24 strictly correlated electrons in a dome-shaped dot

In the continuous plane, 24 electrons have a density ρ ∝ (1 − r²/4)² for r < 2. Pairs at distance d repel with w = 1/√(d² + 0.25). V is the least mean repulsion of any plan, a joint distribution of the 24 positions with density ρ.

Bounds on V are rounded outwards (lower ones down, upper ones up), and percentages come from the printed numbers.

A first bound uses only ∫r²ρ = 24·1 = 24. As Σ_{i<j} d² = 24Σ|r_i|² − |Σr_i|², the mean d² of the 276 pairs is at most (2/23)·24 ≈ 2.09, and since w is falling and convex in d², V is at least 276 times w at that d²: V ≥ 180.

Upper bounds. The mean number N(r) within r is 1, 2, … at r = 0.237, 0.338, 0.417, 0.486, 0.547, 0.605, 0.659, 0.711, 0.762, 0.811, 0.860, 0.908, 0.957, 1.01, 1.06, 1.11, 1.16, 1.22, 1.28, 1.34, 1.41, 1.50, 1.62. Cut ρ into 2400 thin annuli of equal weight, deal them into 100 equally likely configurations, optimize each one's angles and rotate it at random. Placing electrons at N(r) = t, 1 + t, 2 + t, … for 0 < t < 1 gives V ≤ 224.061, the zigzag t, 2 − t, 2 + t, 4 − t, 4 + t, … gives 224.006, and annealing the deal gives 223.976 (20 s).

Lower bounds. Suppose w ≥ g = u(r) + u(r′) + Σ_{l≤L} K_l(r, r′) cos lθ at all radii and mutual angles θ, where each kernel K_l is positive semidefinite. Summed over all pairs and self-pairs, its term is a sum of squared multipole moments, which average at least those of ρ (zero for l > 0). So V ≥ 23∫ρu + ½∬ρρK₀ − ½Σ∫ρK_l(r, r). A semidefinite program finds g in 22 radial splines, and interval arithmetic checks it everywhere, lowering it slightly where needed. Gaps to the best plan are relative to its repulsion:
L | unknowns | V ≥ | gap | time | g at r = r′ = 0.91
0 | 253 | 158.857 | 29% | 6 s | 0.530
1 | 506 | 200.237 | 11% | 9 s | 0.724 + 0.294 cos θ
2 | 759 | 214.396 | 4.3% | 9 s | 0.817 + 0.415 cos θ + 0.128 cos 2θ
3 | 1012 | 219.943 | 1.8% | 12 s | 0.865 + 0.476 cos θ + 0.176 cos 2θ + 0.058 cos 3θ
4 | 1265 | 222.264 | 0.76% | 17 s | 0.891 + 0.510 cos θ + 0.204 cos 2θ + 0.082 cos 3θ + 0.027 cos 4θ
6 | 1771 | 223.684 | 0.13% | 21 s | 0.912 + 0.542 cos θ + 0.229 cos 2θ + 0.103 cos 3θ + 0.046 cos 4θ + 0.019 cos 5θ + 0.006 cos 6θ
8 | 2277 | 223.915 | 0.027% | 26 s | 0.919 + 0.553 cos θ + 0.239 cos 2θ + 0.111 cos 3θ + 0.053 cos 4θ + 0.025 cos 5θ + 0.011 cos 6θ + 0.004 cos 7θ + 0.001 cos 8θ
12 | 3289 | 223.934 | 0.019% | 41 s | 0.921 + 0.556 cos θ + 0.242 cos 2θ + 0.114 cos 3θ + 0.055 cos 4θ + 0.027 cos 5θ + 0.012 cos 6θ + 0.005 cos 7θ + 0.002 cos 8θ + 0.001 cos 9θ
Terms of g under 0.0005 in size are left out.

So 223.934 ≤ V ≤ 223.976. What follows is uncertified.

The bound's derivative approximates the Kantorovich potential v = δV/δρ; a trap −v would balance the repulsion. The last three columns are averages over the best plan, for an electron at r and for the count within r:
r | N(r) | ρ | v − v(1.8) | outward force | distance to nearest neighbour | count's variance
0.11 | 0.22 | 5.7 | 11.3 | 1.3 | 0.41 | 0.2
0.18 | 0.58 | 5.6 | 11.2 | 2.0 | 0.42 | 0.2
0.43 | 3.18 | 5.2 | 10.4 | 4.7 | 0.42 | 0.2
0.59 | 5.74 | 4.8 | 9.50 | 6.1 | 0.44 | 0.3
0.72 | 8.17 | 4.3 | 8.64 | 7.1 | 0.46 | 0.4
0.85 | 10.80 | 3.8 | 7.66 | 7.9 | 0.48 | 0.4
0.97 | 13.26 | 3.4 | 6.69 | 8.4 | 0.51 | 0.4
1.1 | 15.86 | 2.8 | 5.56 | 8.8 | 0.54 | 0.7
1.2 | 17.71 | 2.3 | 4.67 | 8.9 | 0.58 | 0.4
1.4 | 20.82 | 1.5 | 2.94 | 8.3 | 0.66 | 0.8
1.7 | 23.49 | 0.44 | 0.661 | 6.8 | 0.83 | 0.2
1.8 | 23.84 | 0.21 | 0 | 6.3 | 0.90 | 0.1

How closely the rounded series for g follow w at r = r′ = 0.91 (rounded and not yet lowered, they can slightly exceed it):
θ | w | L = 1 | L = 2 | L = 4 | L = 12
15° | 1.806 | 1.008 | 1.329 | 1.632 | 1.780
30° | 1.456 | 0.979 | 1.240 | 1.421 | 1.455
45° | 1.166 | 0.932 | 1.110 | 1.167 | 1.166
60° | 0.963 | 0.871 | 0.961 | 0.949 | 0.963
75° | 0.823 | 0.800 | 0.814 | 0.802 | 0.823
90° | 0.724 | 0.724 | 0.689 | 0.714 | 0.724
105° | 0.654 | 0.648 | 0.599 | 0.654 | 0.653
120° | 0.605 | 0.577 | 0.546 | 0.603 | 0.605
150° | 0.547 | 0.469 | 0.522 | 0.538 | 0.548
180° | 0.530 | 0.430 | 0.530 | 0.530 | 0.529

Each program's dual is a relaxed pair distribution. In any plan 24 + 2⟨Σ_{i<j} cos lθ⟩ is a mean square, but these distributions need to keep it nonnegative only for l ≤ L:
l | L = 1 | L = 2 | L = 4 | L = 12 | plan
1 | 0.1 | 0.2 | 0.1 | 0.2 | 0.2
2 | −520 | 0.2 | 0.5 | 0.5 | 0.6
3 | 93 | −507 | 1.8 | 1.1 | 0.6
4 | 550 | 107 | 1.0 | 5 | 6
5 | −85 | 71 | −440 | 4 | 3
6 | −476 | 510 | 136 | 1.8 | 3